Handy–Bessis bounds for a symmetric top in the potential −5 cos θ, with M = 2 and K = −2

A symmetric top, whose axis is at an angle θ to a field, has H = J² + V with V = −5 cos θ. Energies are in units of the rotational constant B, and leave out the constant (A − B)K². The angular momentum is M = 2 about the field and K = −2 about the axis, and J is not truncated. Bound the lowest level of this sector, E₀.

Bounds, including derived ones, are rounded outwards (lower ones down, upper ones up). Widths and widening factors come from the printed numbers, and keep two significant digits.

Let z = cos θ, with a prime for d/dz. The lowest state has no node, so μₜ = ∫zᵗ Gψ dz, with G = (1 − z)², are the moments of a positive measure. For a test function Gh, (H − E)Gh = GR with
  R = (z² − 1)h″ + (6z + 4)h′ + (−5z + 6 − E)h.
At E = E₀, ∫GRψ dz = 0. Taking h = zᵗ gives
  −5μₜ₊₁ + [(t + 2)(t + 3) − E]μₜ + 4tμₜ₋₁ − t(t − 1)μₜ₋₂ = 0
With μ₀ = 1, in terms of E alone,
  μ₁ = 1.2 − 0.2E
  μ₂ = 3.68 − 0.72E + 0.04E²
  μ₃ = 16.24 − 3.936E + 0.304E² − 0.008E³
  μ₄ = (65520 − 17720E + 1692E² − 68E³ + E⁴)/625
  μ₅ = (2886640 − 843720E + 91524E² − 4628E³ + 110E⁴ − E⁵)/3125

Their Hankel matrix must be positive, also when weighted by 1 − z². For instance,
  μ₂ − μ₁² = 2.24 − 0.24E ≥ 0
  μ₂μ₄ − μ₃² = (381388 − 162416E + 28760E² − 2596E³ + 116E⁴ − 2E⁵)/3125 ≥ 0
Where that fails, some h has R > 0, which the integral above forbids at E₀. At E = 8.84,
  h = z³ + 5z² + 12.5z + 13.7
  h′ = 3z² + 10z + 12.5
  h″ = 6z + 10
  R = −5z⁴ − 3.84z³ + 5.3z² + 5z + 1.092
R is positive for −1 < z < 1, with minimum 0.056 at z ≈ −0.420. As h > 0 too, the local energy E + R/h exceeds E, and E₀ > 8.84 (Barta).
At E = 8.9,
  h = −z³ − 6z² − 16.7z − 18.93
  h′ = −3z² − 12z − 16.7
  h″ = −6z − 12
  R = 5z⁴ + 8.9z³ + 4.9z² + 0.88z + 0.097
R is positive for −1 < z < 1, with minimum 0.019 at z ≈ −0.778. Here h < 0, so the local energy E + R/h is below E, and E₀ < 8.9.
The table has the best bounds found as more moments are used, each with an exactly checked h. Diagonalization guides the search for E. The interval's width is relative to the first excitation energy in this sector, E₁ − E₀ ≈ 4.74.

moments up to | matrix size | E₀ | width | seconds
z² | 2 | [5.2, 9.34] | 0.87 | 0.02
z⁴ | 3 | [8.858, 8.898] | 0.0084 | 0.03
z⁶ | 4 | [8.89004, 8.890129] | 1.9×10⁻⁵ | 0.03
z⁸ | 5 | [8.89010549, 8.89010558] | 1.9×10⁻⁸ | 0.03

With moments up to z⁴: leaving out the matrix weighted by 1 − z² widens the interval to [−212.5, 8.898], by a factor of 5500.

E₀ is concave in the coefficient of z in V, with slope ⟨z⟩. The same method gives E₀ ≥ 9.0710164 at −5.4 and E₀ ≥ 8.7001718 at −4.6. The chords to E₀ ≤ 8.89010558 at −5 put ⟨z⟩ in [−0.475, −0.452], and diagonalization gives −0.464.

Perturbation theory about the free top multiplies its lowest state by 1 + h₁ + h₂ + …, with
  h₁ = (5/6)z
  h₂ = (50z + 225z²)/756
Its partial sums, of the terms as rounded, compare with the best bounds on E₀ as follows.

order | energy term | sum | (sum − nearer bound)/(E₁ − E₀)
0 and 1 | 28/3 ≈ 9.333333 | 9.333333 | 0.094
2 | −125/378 ≈ −0.330688 | 9.002645 | 0.024
3 | −625/6804 ≈ −0.091858 | 8.910787 | 0.0044
4 | ≈ −0.021350 | 8.889437 | −1.4×10⁻⁴
5 | ≈ −0.002054 | 8.887383 | −5.7×10⁻⁴
6 | ≈ 0.001386 | 8.888769 | −2.8×10⁻⁴

Let E* be the lowest level for M = 3. With test functions (1 − z)^(5/2) (1 + z)^(1/2) h,
  R = (z² − 1)h″ + (8z + 4)h′ + (−5z + 12 − E)h
  −5μₜ₊₁ + [(t + 3)(t + 4) − E]μₜ + 4tμₜ₋₁ − t(t − 1)μₜ₋₂ = 0
  μ₁ = 2.4 − 0.2E
  μ₂ = 10.4 − 1.28E + 0.04E²
  μ₃ = 65.84 − 10.08E + 0.496E² − 0.008E³
At E = 14.19,
  h = z³ + 6z² + 20.2z + 31.18
  h′ = 3z² + 12z + 20.2
  h″ = 6z + 12
  R = −5z⁴ − 2.19z³ + 5.86z² + 3.462z + 0.5158
R is positive for −1 < z < 1, with minimum 0.023 at z ≈ −0.290. Also h > 0, so E* > 14.19.
At E = 14.21,
  h = −z³ − 7z² − 25z − 38.94
  h′ = −3z² − 14z − 25
  h″ = −6z − 14
  R = 5z⁴ + 7.21z³ + 2.47z² − 0.05z + 0.0574
R is positive for −1 < z < 1, with minimum 0.025 at z ≈ −0.746. Here h < 0, so the local energy E + R/h is below E, and E* < 14.21.
Moments up to z⁸ put E* in [14.20615702, 14.20615704], and E* − E₀ in [5.31605144, 5.31605155].